A moment bootstrap for the spinless t–V model on a chain with pentagons and four sites per cell at n = 1/2

Spinless fermions move on an infinite one-dimensional lattice with sites A, B, C and D in each cell. Each cell's bonds, with the far end's cell offset in brackets, are of four types:
  α: A–B
  β: A–C, A–C(1)
  γ: A–D
  δ: D–D(1)
Coordination numbers are 4 for A, 1 for B, 2 for C, and 3 for D.

  H = Σ_bonds [−t T_ij + V q_i q_j],

with T_ij = c†_i c_j + h.c. and q_i = n_i − ½. Here t = 1 and V = −0.5. There are n = 1/2 fermions per site, or 2 per cell, and e is the ground-state energy per site. Which families of operators raise the lower bound on e most?

Bounds on e are rounded outwards (lower ones down, upper ones up), and a tiny safety margin can shift even round values. Gaps and percentages come from the rounded bounds.

For any operators O_a, the matrix ⟨O_a† O_b⟩ is positive semidefinite. The expectation values (moments) of a ground state averaged over the symmetries of H obey this. So the least energy of all symmetric moments that do, and that have the given density, is a lower bound, which a sum of squares certifies. Sites are named by position, so B1 is site B of cell 1. The equations of motion
  [c(A0), H] = −[c(B0) + c(C0) + c(D0) + c(C1)] − 0.5 [q(B0) + q(C0) + q(D0) + q(C1)] c(A0),
  [c(B0), H] = −c(A0) − 0.5 q(A0) c(B0),
  [c(C1), H] = −[c(A0) + c(A1)] − 0.5 [q(A0) + q(A1)] c(C1)
suggest which O to try.

Positive density matrices on single bonds, kept throughout, give e ≥ −1.09376. At that optimum the amplitudes g = ⟨c†_i c_j⟩ around site A have Σg² = 4 × 0.500² ≈ 1.000, above Pauli's limit ⟨n⟩(1 − ⟨n⟩) = 0.500 × 0.500 ≈ 0.250. Operators are taken from windows: those of radius 0 to 5, counted in bonds, around the site B0 hold 1, 2, 5, 9, 15 and 19 sites. Taking as O every c_i and c†_i in the largest window gives −0.62662. With windows of radius 0, 1, 2, 3 and 5 this bound is −1.09376, −1.09376, −0.71876, −0.65054 and −0.62662.

Upper bounds come from trial states. Uncorrelated sites, filled at random, have energy 0. A Hartree–Fock state with about equal densities on equivalent sites gives e ≤ −0.58303. Matrix-product states of bond dimension 16, 40 and 100 give e ≤ −0.58483, −0.58619 and −0.58675. A gap is the distance from a lower bound to −0.58675, relative to the energy 0.58675 gained over the uncorrelated sites.

Each round now tries every remaining family and keeps the best. One-site operators fill the window of radius 5, and the others that of radius 4, which has 16 bonds. Here a pair i, j is a bond; a triple i, j, k is any three connected sites; l is two bonds from i. Adjoints are included. The 6-site ρ is the density matrix of the sites A0 B0 D0 A1 C1 D1. A ground state also has ⟨[H, O]⟩ = 0, which is tried for number-conserving O of low degree whose equation needs no new moments. Trials above a size limit were skipped. Each entry is the rise of the rounded lower bound, in percent of the distance 0.03987 from −0.62662 to the upper bound, and 0 stands for anything under 0.05.
family | new moments at first | round 1 | round 2 | round 3 | round 4 | round 5
{n_i, c†_i c_j} | 175 | 8.3 | 3.0 | 0.7 | 0.9 | kept
c_i c_j | 39 | 0 | 0 | 0 | 0 | 0
q_i c_j | 260 | 74.8 | kept | kept | kept | kept
c†_i c_j c_k | 1216 | 55.2 | not tried | not tried | not tried | not tried
q_i q_j c_k | 1369 | 10.7 | not tried | not tried | not tried | not tried
c_i c_j c_k | 198 | 0 | 0 | 0 | 0 | 0
c†_i c_l | 256 | 0 | 0 | 0 | 0 | 2.3
c_i c_l | 146 | 0 | 0 | 0 | 0 | 0
6-site ρ | 414 | 24.5 | 3.5 | kept | kept | kept
⟨[H, O]⟩ = 0 | 0 | no equations | 0.6 | 0.8 | kept | kept
Once {n_i, c†_i c_j} is in, the gain from c†_i c_l grows from 0% to 2.3%. Once q_i c_j is in, the gain from ⟨[H, O]⟩ = 0 grows from 0% to 0.6%. Most of what 6-site ρ offered in round 1 is also supplied by q_i c_j.

In the ladder each row adds to those above it. The last columns are some uncertified means at one optimum. Sums and limits use their unrounded values.
added | moments | largest matrix | seconds for this solve alone | lower bound | gap | T_ij on α | T_ij on β | q_i q_j on β | T_ij on γ | T_ij on δ | Σg² | Pauli's limit
bonds only | 12 | 2 | <0.1 | −1.09376 | 86% | 1.000 | 1.000 | −0.250 | 1.000 | 1.000 | 1.000 | 0.250
c_i | 50 | 19 | <0.1 | −0.62662 | 6.8% | 0.597 | 0.489 | 0.006 | 0.346 | 0.589 | 0.238 | 0.250
q_i c_j | 310 | 51 | 0.1 | −0.59679 | 1.7% | 0.568 | 0.484 | −0.027 | 0.362 | 0.574 | 0.231 | 0.250
6-site ρ | 662 | 51 | 0.6 | −0.59538 | 1.5% | 0.572 | 0.484 | −0.031 | 0.361 | 0.576 | 0.231 | 0.250
⟨[H, O]⟩ = 0 | 662 | 51 | 0.5 | −0.59505 | 1.4% | 0.578 | 0.484 | −0.032 | 0.350 | 0.579 | 0.231 | 0.250
{n_i, c†_i c_j} | 790 | 52 | 0.6 | −0.59470 | 1.4% | 0.578 | 0.485 | −0.033 | 0.350 | 0.579 | 0.232 | 0.250
c†_i c_l | 1280 | 114 | 2 | −0.59379 | 1.2% | 0.577 | 0.486 | −0.036 | 0.352 | 0.580 | 0.232 | 0.250

From the bound −0.59379 after round 5, leaving out c_i costs 0.01283; q_i c_j costs 0.00665; {n_i, c†_i c_j} costs 0.00126; c†_i c_l costs 0.00091; ⟨[H, O]⟩ = 0 costs 0.00015; 6-site ρ costs 0.00006.

The gap 0.00704 of the best bound splits among the terms of H by the difference of their uncertified means:
term | coefficient per site | mean in the bound | in the best trial state | part of the gap
T_ij on α bonds | −0.25 | 0.57696 | 0.58262 | −0.0014
q_i q_j on α bonds | −0.125 | −0.06204 | −0.07331 | 0.0014
T_ij on β bonds | −0.5 | 0.48617 | 0.48369 | 0.0012
q_i q_j on β bonds | −0.25 | −0.03601 | −0.04521 | 0.0023
T_ij on γ bonds | −0.25 | 0.35233 | 0.36216 | −0.0025
q_i q_j on γ bonds | −0.125 | −0.01356 | −0.02282 | 0.0012
T_ij on δ bonds | −0.25 | 0.57996 | 0.56242 | 0.0044
q_i q_j on δ bonds | −0.125 | −0.06532 | −0.06852 | 0.0004

Result: −0.59379 ≤ e ≤ −0.58675, a gap of 1.2%.